Pairing of 12 active protons in the orbits above ⁷⁸Ni: quasi-spin bounds

Above a frozen core, the model keeps four levels (f5/2, p3/2, p1/2, g9/2) at ε = 0, 1.1, 2.5, 4 MeV, with room for Ω = 3, 2, 1, 5 time-reversed pairs. All 12 protons are paired (seniority 0). With p_j pairs in level j, and S₊ = Σ S_j₊ creating a pair in any state,
H = 2.2 p₂ + 5 p₃ + 8 p₄ − G S₊S₋, G = 0.6 MeV.
Bound the lowest energy E in this sector.

Bounds are rounded outwards (lower ones down, upper ones up), and the terms that go into them to the safe side. Gaps come from the printed numbers, unless stated otherwise.

The levels are quasi-spins 3/2, 1, 1/2, 5/2, with S_j₊S_j₋ = p_j(Ω_j − p_j + 1). The Fermi sea p = (3, 2, 1, 0) gives E ≤ 9.4 − 0.6·(3·1 + 2·1 + 1·1) = 5.8. The total quasi-spin is ≤ 11/2, so its Casimir gives S₊S₋ ≤ 6·6 = 36 and E ≥ 9.4 − 0.6·36 = −12.2. The state φ that attains 36 fills each level to 6/11, and has energy (6/11)·49.4 − 21.6 ≤ 5.35.

Schur complement. The state φ draws 6 of 11 places without replacement, so its energy variance is (6·5/10)·[354.68/11 − (49.4/11)²] ≤ 36.227. Orthogonal to φ the quasi-spin is ≤ 9/2, so S₊S₋ ≤ 5·5 and H ≥ 9.4 − 0.6·25 = −5.6. With φ's energy rounded down, the lower root of (5.345 − E)(−5.6 − E) = 36.227 gives E ≥ −8.27.

Pair vibrations (RPA). Close the lowest three levels, with six pairs and energy 9.4. Let b = S_j₋/√Ω_j above and S_j₊/√Ω_j below. Then b†b is at most the number of excitations and [b, b†] ≤ 1, so Bogoliubov's sum of squares for true bosons, if stable, still bounds H from below. Give the bosons the coupling 0.22, and bound the other 0.38 of G by the Casimir. The modes solve
3/z + 2/(z − 2.2) + 1/(z − 5) + 5/(8 − z) = 1/0.22.
At z = 5.888 the left side is at most 0.50952 + 0.54230 + 1.12613 + 2.36743 < 1/0.22, so this chemical potential is stable, and the roots below that are ≤ 0.564, 2.868 and 5.888. Their shifts from the closed levels give the zero-point energy, so E ≥ 9.4 − (0.564 − 0) − (2.868 − 2.2) − (5.888 − 5) − 0.38·36 ≥ −6.40.

Barta. No off-diagonal element of H is positive, so E is at least the least local energy Hψ/ψ of any ψ > 0. With the amplitude Π x_j^p_j on each placement of the 6 pairs, Hψ/ψ = Σ 2ε_j p_j − G[6 + (Σ p_j/x_j)(Σ (Ω_j − p_j) x_j)]. For x = 1, 0.82, 0.69, 0.37, the five lowest of the 23 fillings p and the highest are
(3, 2, 1, 0): 9.4 − 0.6·(6 + 6.889·1.85) ≥ −1.85
(3, 2, 0, 1): 12.4 − 0.6·(6 + 8.142·2.17) ≥ −1.81
(1, 0, 0, 5): 40 − 0.6·(6 + 14.514·4.33) ≥ −1.31
(0, 1, 0, 5): 42.2 − 0.6·(6 + 14.7331·4.51) ≥ −1.27
(3, 1, 0, 2): 18.2 − 0.6·(6 + 9.625·2.62) ≥ −0.54
(0, 2, 1, 3): 33.4 − 0.6·(6 + 11.99641·3.74) ≥ 2.88
So E ≥ −1.85.

Two-level pieces. Write H as a sum of three pieces, each with one step of the spectrum and a share of G, so that E is at least the sum of their minima. With q pairs above level k, a piece is tridiagonal in q, for two quasi-spins that Perron–Frobenius makes maximal.
k | piece | quasi-spins | q | lowest ≥
1 | 2.2 q − 0.102 S₊S₋ | 3/2, 4 | 3 to 6 | 4.148
2 | 2.8 q − 0.234 S₊S₋ | 5/2, 3 | 1 to 6 | −1.477
3 | 3 q − 0.264 S₊S₋ | 3, 5/2 | 0 to 5 | −3.679
Piece 1 has diagonal (4.458, 6.352, 8.654, 11.364) and off-diagonal −0.102·(√60, √80, √54). Shifted by −4.148, its pivots are 0.310, 0.190, 0.133, 3.0 > 0.
Piece 2 has diagonal (0.226, 1.388, 3.486, 6.52, 10.49, 15.396) and off-diagonal −0.234·(√50, √96, √108, √80, √30). Shifted by 1.477, its pivots are 1.70, 1.26, 0.782, 0.438, 1.98, 16 > 0.
Piece 3 has diagonal (−1.584, −0.96, 0.72, 3.456, 7.248, 12.096) and off-diagonal −0.264·(√30, √80, √108, √96, √50). Shifted by 3.679, its pivots are 2.10, 1.72, 1.16, 0.641, 0.494, 8.7 > 0.
Summing all three, E ≥ −1.01.

The projected BCS state (S₁₊ + 0.76 S₂₊ + 0.48 S₃₊ + 0.28 S₄₊)⁶|0⟩/6! has a squared norm of about 0.648, the t⁶ coefficient of (1 + t)³ (1 + 0.5776 t)² (1 + 0.2304 t) (1 + 0.0784 t)⁵. It has ⟨p⟩ ≈ 2.58, 1.55, 0.551, 1.32 and, from unrounded values, Σ 2ε_j⟨p_j⟩ ≤ 16.699 and ⟨S₊S₋⟩ ≥ 27.7218, so E ≤ 16.699 − 0.6·27.7218 ≤ 0.066. Barta's least and greatest local energies Hψ/ψ for a converged ψ > 0 (23 components, 10 ms) give 0.038 ≤ E ≤ 0.039, with ⟨p⟩ ≈ 2.59, 1.55, 0.551, 1.31. That upper bound is a gain of 5.761 MeV on the sea, of which this projected state misses 0.47%.

The column G = 0.6 gives the gap from each lower bound above to 0.039, as a share of that gain. The other two use their own gains, and retuned, unrounded bounds.
method | G = 0.15 | G = 0.6 | G = 2.4 | time
Casimir | 2726% | 212% | 29% | <1 ms
Schur | 2959% | 144% | 3.0% | <1 ms
bosons | 16% | 112% | 19% | 80 ms
Barta | 244% | 33% | 1.3% | 30 ms
two-level pieces | 145% | 18% | 0.58% | 30 ms